An expectation value from energy bounds for a well with an algebraic tail on the line

(a) A particle on the line has H = −d²/dx² + V with V = −4/(1 + x²)^(3/2) (ħ²/2m = 1). E₀ is its lowest energy. Enclose ⟨1/√(x² + 1)⟩₀, the average in the eigenstate of energy E₀.
(b) As in (a), with V = −8/(1 + x²)^(3/2).
(c) As in (a), with V = −20/(1 + x²)^(3/2).

Bounds are rounded outwards (lower ones down, upper ones up). Gaps and percentages come from the rounded numbers as printed.

(a) The ground state has no node, so work among even states. Put y = 1/√(1 + x²) ∈ (0, 1], so that y′ = −xy³, x² = 1/y² − 1 and V = −4y³.

If H + λO ≥ e, then E₀ + λ⟨O⟩₀ ≥ e. With an upper bound on E₀, each sign of λ bounds ⟨O⟩₀ from one side. Here O = y. Take ψ = φ = y^(5/2), so that ψ′/φ = −5xy²/2. Averaging over the normalized φ², ⟨yⁿ⁺²⟩/⟨yⁿ⟩ = (n + 4)/(n + 5) and ⟨y⟩ = 9π/32 (a ratio of beta functions), so ⟨y²⟩ = 4/5, ⟨y³⟩ = 15π/64 and ⟨y⁴⟩ = 24/35. Then
  kinetic = ⟨25y²/4 − 25y⁴/4⟩ = 5 − 30/7 = 5/7
  potential = ⟨−4y³⟩ = −15π/16
and E₀ ≤ 5/7 − 15π/16 < −2.230. That decimal is used below.

For real W(x), integrating ‖ψ′ + Wψ‖² by parts gives H = A†A + U, with A = d/dx + W and U = V + W′ − W². As A†A ≥ 0, H ≥ inf U, and a number lies under U if the difference can be written with no negative term.

With λ = 2, V becomes 2y − 4y³. For W = x(101y²/40 − 11y³/10),
  W′ = −101y²/40 + 11y³/5 + 101y⁴/20 − 33y⁵/10 and W² = 10201y²/1600 − 1111y³/200 − 1653y⁴/320 + 1111y⁵/200 − 121y⁶/100
  U = 2y − 14241y²/1600 + 751y³/200 + 3269y⁴/320 − 1771y⁵/200 + 121y⁶/100
  U + 29/50 = (y − 3/4)²[(1 − y)[y²(583/100 − 121y/100) + 1371y/200 + 271/400] + 59/3200] + (197/800)(y − 7/8)² ≥ 0
so H + 2O ≥ −29/50 = −0.58. Hence ⟨O⟩₀ ≥ (−29/50 + 2.23)/2 = 33/40 = 0.825.

With λ = −5, V becomes −5y − 4y³. For W = 34xy/15,
  W′ = 34y³/15 and W² = 1156/225 − 1156y²/225
  U = −1156/225 − 5y + 1156y²/225 − 26y³/15
  U + 6741/1000 = 14429/9000 − 5y + 1156y²/225 − 26y³/15 = (y − 5/6)²(91207/49950 − 26y/15) + (845/1998)(y − 868/975)² ≥ 0
so H − 5O ≥ −6741/1000 = −6.741. Hence ⟨O⟩₀ ≤ (−6741/1000 + 2.23)/(−5) = 4511/5000 < 0.903.

So 0.825 ≤ ⟨1/√(x² + 1)⟩₀ ≤ 0.903, a gap of 59% of the observable's standard deviation (0.133). Numerically (uncertified) ⟨1/√(x² + 1)⟩₀ ≈ 0.8760. On the same scale the lower bound misses it by 38%, and the upper by 20%.

(b) Put y = 1/√(1 + x²) ∈ (0, 1], so that y′ = −xy³, x² = 1/y² − 1 and V = −8y³.

Take ψ = φ = y³, so that ψ′/φ = −3xy². Averaging over the normalized φ², ⟨yⁿ⁺²⟩/⟨yⁿ⟩ = (n + 5)/(n + 6) and ⟨y⟩ = 128/(45π) (a ratio of beta functions), so ⟨y²⟩ = 5/6, ⟨y³⟩ = 256/(105π) and ⟨y⁴⟩ = 35/48. Then
  kinetic = ⟨9y² − 9y⁴⟩ = 15/2 − 105/16 = 15/16
  potential = ⟨−8y³⟩ = −2048/(105π)
and E₀ ≤ 15/16 − 2048/(105π) < −5.271. That decimal is used below.

With λ = 4, V becomes 4y − 8y³. For W = x(13y/10 + y²),
  W′ = −y² + 13y³/10 + 2y⁴ and W² = 169/100 + 13y/5 − 69y²/100 − 13y³/5 − y⁴
  U = −169/100 + 7y/5 − 31y²/100 − 41y³/10 + 3y⁴
  U + 214/125 = 11/500 + 7y/5 − 31y²/100 − 41y³/10 + 3y⁴ = y(y − 19/20)²(8/5 + 3y) + (11/500)(y − 1)² + y²/2000 ≥ 0
so H + 4O ≥ −214/125 = −1.712. Hence ⟨O⟩₀ ≥ (−214/125 + 5.271)/4 = 3559/4000 > 0.8897.

With λ = −4, V becomes −4y − 8y³. For W = 29xy/10,
  W′ = 29y³/10 and W² = 841/100 − 841y²/100
  U = −841/100 − 4y + 841y²/100 − 51y³/10
  U + 91/10 = 69/100 − 4y + 841y²/100 − 51y³/10 = (1 − y)[(51/10)(y − 1/3)² + 37/300 + 9y/100] ≥ 0
so H − 4O ≥ −91/10 = −9.1. Hence ⟨O⟩₀ ≤ (−91/10 + 5.271)/(−4) = 3829/4000 < 0.9573.

So 0.8897 ≤ ⟨1/√(x² + 1)⟩₀ ≤ 0.9573, a gap of 69% of the observable's standard deviation (0.0981). Numerically (uncertified) ⟨1/√(x² + 1)⟩₀ ≈ 0.91554. On the same scale the lower bound misses it by 26%, and the upper by 43%.

(c) Put y = 1/√(1 + x²) ∈ (0, 1], so that y′ = −xy³, x² = 1/y² − 1 and V = −20y³.

Take ψ = φ = y⁵, so that ψ′/φ = −5xy². Averaging over the normalized φ², ⟨yⁿ⁺²⟩/⟨yⁿ⟩ = (n + 9)/(n + 10) and ⟨y⟩ = 32768/(11025π) (a ratio of beta functions), so ⟨y²⟩ = 9/10, ⟨y³⟩ = 65536/(24255π) and ⟨y⁴⟩ = 33/40. Then
  kinetic = ⟨25y² − 25y⁴⟩ = 45/2 − 165/8 = 15/8
  potential = ⟨−20y³⟩ = −262144/(4851π)
and E₀ ≤ 15/8 − 262144/(4851π) < −15.326. That decimal is used below.

With λ = 11, V becomes 11y − 20y³. For W = 41xy²/10,
  W′ = 41y⁴/5 − 41y²/10 and W² = 1681y²/100 − 1681y⁴/100
  U = 11y − 2091y²/100 − 20y³ + 2501y⁴/100
  U + 79/15 = (y − 11/12)²(2351/1600 + 15511y/600 + 2501y²/100) + (1 − y)(174041/43200 − 4y) + 2251/691200 ≥ 0
so H + 11O ≥ −79/15 > −5.2667. Hence ⟨O⟩₀ ≥ (−79/15 + 15.326)/11 = 15089/16500 > 0.9144.

With λ = −11, V becomes −11y − 20y³. For W = 59xy/12,
  W′ = 59y³/12 and W² = 3481/144 − 3481y²/144
  U = −3481/144 − 11y + 3481y²/144 − 181y³/12
  U + 313/12 = 275/144 − 11y + 3481y²/144 − 181y³/12 = (1 − y)[(181/12)(y − 1/3)² + 101/432 + 139y/144] ≥ 0
so H − 11O ≥ −313/12 > −26.0834. Hence ⟨O⟩₀ ≤ (−313/12 + 15.326)/(−11) = 4034/4125 < 0.9780.

So 0.9144 ≤ ⟨1/√(x² + 1)⟩₀ ≤ 0.9780, a gap of 99.8% of the observable's standard deviation (0.0637). Numerically (uncertified) ⟨1/√(x² + 1)⟩₀ ≈ 0.94895. On the same scale the lower bound misses it by 54%, and the upper by 46%.